Three lower bounds compared for a cosh-type well in three-dimensional hyperbolic space

(a) A particle in three-dimensional hyperbolic space of curvature −1 has H = −∇² + V with V = (1/2) cosh⁴r + cosh²r (ħ²/2m = 1), where r is the distance from a fixed point. E₀ is its lowest energy. Bound E₀ by a solvable potential, by a factorization and by Temple's inequality.
(b) As in (a), with V = (1/2) cosh⁴r + 2 cosh²r.

Bounds are rounded outwards (lower ones down, upper ones up), and energy variances are rounded up. Gaps, percentages and ratios of misses come from the rounded numbers as printed.

(a) The ground state has no node, so work among radial states. Here ∇²ψ = ψ″ + 2ψ′ coth r, with weight sinh²r. Put y = sech²r ∈ (0, 1], so that y′ = −2y tanh r, tanh²r = 1 − y and V = 1/(2y²) + 1/y.

The Pöschl–Teller potential V₀ = −12y has levels eₙ = 1 − (2 − 2n)² for n < 1, and a continuum from 1. Since
  y²(V − V₀ − 10) = 1/2 + y − 10y² + 12y³ = (y − 1/2)²(2 + 12y) ≥ 0
min–max gives E₀ ≥ −3 + 10 = 7.

For real W(r), integrating ‖ψ′ + Wψ‖² by parts gives H = A†A + U, with A = d/dr + W and U = V + div W − W², where div W = W′ + 2W coth r. As A†A ≥ 0, E₀ ≥ inf U, and a number lies under U if the difference can be written with no negative term. With W = (a/y + b + ky) tanh r, U = (1/2 − a²)/y² + (a² − 2ab + 4a + 1)/y + 2ab − 2ak − b² − a + 2b + (2ak + b² − 2bk + b)y + (2bk − k² + 3k)y² + k²y³, and inf U is largest near a = 0.707, b = 2.28 and k = −0.661. For W = (7/(10y) + 34/15 − 19y/30) tanh r,
  div W = 14/(5y) + 23/6 + 34y/15 − 19y²/10 and W² = 49/(100y²) + 161/(60y) + 97/90 − 641y/90 + 589y²/180 − 361y³/900
  U = 1/(100y²) + 67/(60y) + 124/45 + 169y/18 − 931y²/180 + 361y³/900
  y²(U − 423/50) = 1/100 + 67y/60 − 2567y²/450 + 169y³/18 − 931y⁴/180 + 361y⁵/900 = (y − 1/2)²[y(1 − y)(437/100 − 361y/900) + 59y/400 + 7/1200] + (41/4800 − 11y/1600) ≥ 0
so E₀ ≥ 423/50 = 8.46.

Let E₁ be the next level in this sector. The Pöschl–Teller potential V₀ = −30y has levels eₙ = 1 − (4 − 2n)² for n < 2, and a continuum from 1. Since
  y²(V − V₀ − 69/4) = 1/2 + y − 69y²/4 + 30y³ = (y − 1/3)²(1/2 + 30y) + (9/4)(y − 4/9)² ≥ 0
min–max gives E₁ ≥ −3 + 69/4 = 57/4. If E₁ ≥ ρ, then (H − E₀)(H − ρ) ≥ 0, so a state of mean energy η < ρ and variance σ² gives Temple's bounds η − σ²/(ρ − η) ≤ E₀ ≤ η.

For ψ = φ = (sech r)^(11/2), (H + 77/4)ψ = (1/(2y²) + 1/y + 143y/4)φ. Averaging over the normalized φ², ⟨yⁿ⁺¹⟩/⟨yⁿ⟩ = (2n + 9)/(2(n + 6)), so ⟨1/y⁴⟩ = 128/7, ⟨1/y³⟩ = 32/7, ⟨1/y²⟩ = 16/7, ⟨1/y⟩ = 10/7, ⟨y⟩ = 3/4 and ⟨y²⟩ = 33/56. Then
  (ψ, (H + 77/4)ψ) = ⟨1/(2y²) + 1/y + 143y/4⟩ = 8/7 + 10/7 + 429/16 = 3291/112
  ‖(H + 77/4)ψ‖² = ⟨1/(4y⁴) + 1/y³ + 1/y² + 143/(4y) + 143/2 + 20449y²/16⟩ = 32/7 + 32/7 + 16/7 + 715/14 + 143/2 + 674817/896 = 794881/896
so η = −77/4 + 3291/112 = 1135/112 and σ² = 794881/896 − (3291/112)² < 23.8. Thus E₀ ≥ 1135/112 − 23.8/(57/4 − 1135/112) > 4.35.

So 8.46 ≤ E₀ ≤ 10.14, a gap of 24% of the zero-point energy (7.10). Numerically (uncertified) E₀ ≈ 8.603. On the same scale the lower bounds 7.00, 8.46 and 4.35 miss it by 23%, 2.0% and 60%, and the upper by 22%. Here the factorization comes 1.603/0.143 ≈ 11 times closer than the solvable potential.

(b) Put y = sech²r ∈ (0, 1], so that y′ = −2y tanh r, tanh²r = 1 − y and V = 1/(2y²) + 2/y.

The Pöschl–Teller potential V₀ = −12y has levels eₙ = 1 − (2 − 2n)² for n < 1, and a continuum from 1. Since
  y²(V − V₀ − 59/5) = 1/2 + 2y − 59y²/5 + 12y³ = (y − 11/20)²(53/40 + 12y) + (3/40)(y − 23/20)² ≥ 0
min–max gives E₀ ≥ −3 + 59/5 = 44/5.

With W = (a/y + b + ky) tanh r, U = (1/2 − a²)/y² + (a² − 2ab + 4a + 2)/y + 2ab − 2ak − b² − a + 2b + (2ak + b² − 2bk + b)y + (2bk − k² + 3k)y² + k²y³, and inf U is largest near a = 0.707, b = 2.66 and k = −0.791. For W = (7/(10y) + 27/10 − 33y/40) tanh r,
  div W = 14/(5y) + 47/10 + 27y/10 − 99y²/40 and W² = 49/(100y²) + 329/(100y) + 471/200 − 1059y/100 + 8217y²/1600 − 1089y³/1600
  U = 1/(100y²) + 151/(100y) + 469/200 + 1329y/100 − 12177y²/1600 + 1089y³/1600
  y²(U − 409/40) = 1/100 + 151y/100 − 197y²/25 + 1329y³/100 − 12177y⁴/1600 + 1089y⁵/1600 = (1 − y)[(y − 1/2)²[y(9999/1600 − 1089y/1600) + 4819/121600] + (121/6080)(y − 3/44)²] ≥ 0
so E₀ ≥ 409/40 > 10.22.

The Pöschl–Teller potential V₀ = −30y has levels eₙ = 1 − (4 − 2n)² for n < 2, and a continuum from 1. Since
  y²(V − V₀ − 20) = 1/2 + 2y − 20y² + 30y³ = (y − 2/5)²(2 + 30y) + 2(y − 3/10)² ≥ 0
min–max gives E₁ ≥ −3 + 20 = 17.

For ψ = φ = (sech r)^(11/2), (H + 77/4)ψ = (1/(2y²) + 2/y + 143y/4)φ. Averaging over the normalized φ², ⟨yⁿ⁺¹⟩/⟨yⁿ⟩ = (2n + 9)/(2(n + 6)), so ⟨1/y⁴⟩ = 128/7, ⟨1/y³⟩ = 32/7, ⟨1/y²⟩ = 16/7, ⟨1/y⟩ = 10/7, ⟨y⟩ = 3/4 and ⟨y²⟩ = 33/56. Then
  (ψ, (H + 77/4)ψ) = ⟨1/(2y²) + 2/y + 143y/4⟩ = 8/7 + 20/7 + 429/16 = 493/16
  ‖(H + 77/4)ψ‖² = ⟨1/(4y⁴) + 2/y³ + 4/y² + 143/(4y) + 143 + 20449y²/16⟩ = 32/7 + 64/7 + 64/7 + 715/14 + 143 + 674817/896 = 869185/896
so η = −77/4 + 493/16 = 185/16 and σ² = 869185/896 − (493/16)² < 20.7. Thus E₀ ≥ 185/16 − 20.7/(17 − 185/16) = 17993/2320 > 7.75.

So 10.22 ≤ E₀ ≤ 11.57, a gap of 17% of the zero-point energy (7.87). Numerically (uncertified) E₀ ≈ 10.366. On the same scale the lower bounds 8.80, 10.22 and 7.75 miss it by 20%, 1.9% and 33%, and the upper by 15%. Here the factorization comes 1.566/0.146 ≈ 11 times closer than the solvable potential.